Slowest relaxation of a stirred mixture of 4 species

N particles react by
2A ⇌ A + B, k = 3 forward, 1 back
2A ⇌ 2B, k = 18 forward, 2 back
A + B ⇌ 2B, k = 3 forward, 1 back
A + D ⇌ B + C, k = 3 forward, 1 back
A + D ⇌ B + D, k = 6 forward, 2 back
B + C ⇌ B + D, k = 1 forward, 1 back
2C ⇌ 2D, k = 1 forward, 1 back
at rates k·nn′/N, or k·n(n − 1)/N for like reactants. Bound the master equation's least nonzero decay rate Δ, over all compositions, as N → ∞.

All bounds are rounded outwards (lower ones down, upper ones up). The percentage width comes from the printed bounds.

Write dp/dt = −Hp/N. Detailed balance holds at A:B:C:D = 1:3:3:3, so H is similar to a sum of positive terms hᵢⱼ, one for each pair of particles. It conserves n(C) + n(D). Two particles: H = [[42,−1,−4], [−6,4,−2], [−36,−3,6]] on AA,AB,BB; H = [[9,−1,−2], [−3,2,−1], [−6,−1,3]] on AD,BC,BD; H = [[2,−2], [−2,2]] on CC,DD; and H = 0 on any other pair. So a pair term has norm at most 45.698.

Upper bounds. The fractions obey a′ = −39a² − 2ab − 9ad + 5b² + bc + 2bd, b′ = 39a² + 2ab + 9ad − 5b² − bc − 2bd, c′ = 3ad − 2bc + bd − 2c² + 2d², d′ = −3ad + 2bc − bd + 2c² − 2d². Near an equilibrium, linear observables are eigenfunctions up to an error of order 1/√N, so each nonzero eigenvalue x of the linearized dynamics is at least Δ. Among the species present, its matrix is minus the Jacobian. For absent species it is instead minus the rate matrix of one such particle in that background, which counts as lost when a reaction leaves two of them. A search for equilibria with low x gave these examples. By composition A:B:C:D,
1:3:0:0 has [[42,−14,0,0], [−42,14,0,0], [0,0,3,−3], [0,0,−3,3]]/2, x²(x − 3)(x − 28) = 0, so Δ ≤ 3.
0:0:1:1 has [[9,−3,0,0], [−9,3,0,0], [0,0,4,−4], [0,0,−4,4]]/2, x²(x − 4)(x − 6) = 0, so Δ ≤ 4.
2:6:1:1 has [[177,−59,−6,6], [−177,59,6,−6], [−3,1,16,−16], [3,−1,−16,16]]/10, x²(25x² − 670x + 1876) = 0, so Δ ≤ (67 − √2613)/5 ≤ 3.177.
1:3:3:3 has [[111,−37,−3,3], [−111,37,3,−3], [−9,3,18,−18], [9,−3,−18,18]]/10, x²(25x² − 460x + 1314) = 0, so Δ ≤ (46 − √802)/5 ≤ 3.537.
1:3:6:6 has [[138,−46,−3,3], [−138,46,3,−3], [−18,6,30,−30], [18,−6,−30,30]]/16, x²(16x² − 244x + 681) = 0, so Δ ≤ (61 − √997)/8 ≤ 3.679.

Lower bounds. H² sums products of pair terms that coincide (≥ 0), share one particle (T) or are disjoint (R ≥ 0). If T + tR ≥ κH for n particles and some fixed t, averaging over the n-subsets of N particles gives T + tR(n − 3)/(N − 3) ≥ κH(N − 2)/(n − 2). For large N the left side is at most H², so Δ ≥ κ/(n − 2). For n = 3, κ is the least generalized eigenvalue away from the zero mode. On the classes of connected states on which H acts, leaving out repeated spectra:
AAA,AAB,ABB,BBB: H = [[126,−2,−4,0], [−18,50,−4,−12], [−108,−12,14,−6], [0,−36,−6,18]], T = [[10602,−236,−362,48], [−2124,1046,−48,−222], [−9774,−144,470,−60], [1296,−666,−60,234]], 5κ³ − 574κ² + 13784κ − 84096 = 0, κ = 9.660
AAC,AAD,ABC,ABD,BBC,BBD: H = [[42,0,−1,0,−4,0], [0,60,−1,−3,0,−4], [−6,−6,6,−1,−2,0], [0,−18,−1,16,−2,−6], [−36,0,−3,−3,10,−2], [0,−36,0,−9,−2,12]], T = [[0,6,−2,13,−16,8], [6,1698,−54,−134,16,−80], [−12,−324,19,1,−10,34], [78,−804,1,225,−20,−50], [−144,144,−15,−30,58,−28], [72,−720,51,−75,−28,116]], κ = −2.631
ACC,ACD,ADD,BCC,BCD,BDD: H = [[2,0,−2,0,0,0], [0,9,0,−2,−2,0], [−2,0,20,0,−1,−4], [0,−3,0,6,−1,−2], [0,−6,−6,−2,5,−2], [0,0,−12,−2,−1,8]], T = [[0,0,−36,0,2,8], [0,3,12,−8,−3,8], [−36,6,258,10,−12,−64], [0,−12,30,24,−4,−18], [12,−9,−72,−8,17,0], [24,12,−192,−18,0,66]], 11κ⁵ − 194κ⁴ + 457κ³ + 2240κ² − 5632κ − 3660 = 0, κ = −3.129
CCC,CDD: H = [[6,−2], [−6,2]], T = [[24,−8], [−24,8]], κ = 4
That proves nothing.
For n = 4, t = 1, κ is the least generalized eigenvalue away from the zero mode. On the classes of connected states on which H acts:
AAAA,AAAB,AABB,ABBB,BBBB: H = [[252,−3,−4,0,0], [−36,138,−6,−12,0], [−216,−27,64,−9,−24], [0,−108,−18,30,−12], [0,0,−36,−9,36]], T + R = [[52992,−960,−1056,72,96], [−11520,14784,−720,−1392,288], [−57024,−3240,3936,−216,−1152], [7776,−12528,−432,1824,−384], [7776,1944,−1728,−288,1152]], κ = 25.09
the 8 states connected to AAAC: κ = 3.268
the 9 states connected to AACC: κ = 0.7030
the 8 states connected to ACCC: κ = −0.4262
CCCC,CCDD,DDDD: H = [[12,−2,0], [−12,4,−12], [0,−2,12]], T + R = [[120,−24,24], [−144,48,−144], [24,−24,120]], (κ − 8)(κ − 12) = 0, κ = 8
CCCD,CDDD: H = [[6,−6], [−6,6]], T + R = [[48,−48], [−48,48]], κ = 8
That proves nothing.

Lower bounds on Δ as n grows. Knabe's version uses only the n-particle gap ε and the pair term's norm, and the other columns are κ/(n − 2):
n | largest matrix | gap ε of H ≥ | Knabe (ε − 45.698)/(n − 2) | t = 0 | t = 1 | t = 100 | seconds
3 | 6 | 1.851 | none | fails (≈ −3.1) | fails (≈ −3.1) | fails (≈ −3.1) | 0.02
4 | 9 | 5.273 | none | fails (≈ −1.1) | fails (≈ −0.21) | 0.161 | 0.04
5 | 12 | 9.62 | none | fails (≈ −0.53) | 1.01 | 2.51 | 0.05
7 | 20 | 16.88 | none | 0.442 | 2.09 | 2.73 | 0.08
10 | 36 | 26.2 | none | 1.44 | 2.61 | 2.84 | 0.1
15 | 72 | 41.34 | none | 1.94 | 2.82 | 2.908 | 0.3
25 | 182 | 71.41 | 1.11 | 2.40 | 2.917 | 2.949 | 2

So 2.949 ≤ Δ ≤ 3, a width of 1.7% of the upper bound. A worst state (uncertified) at n = 25, t = 100 has mean composition 24:72:2:2%, against 25:75:0:0% for the best equilibrium above.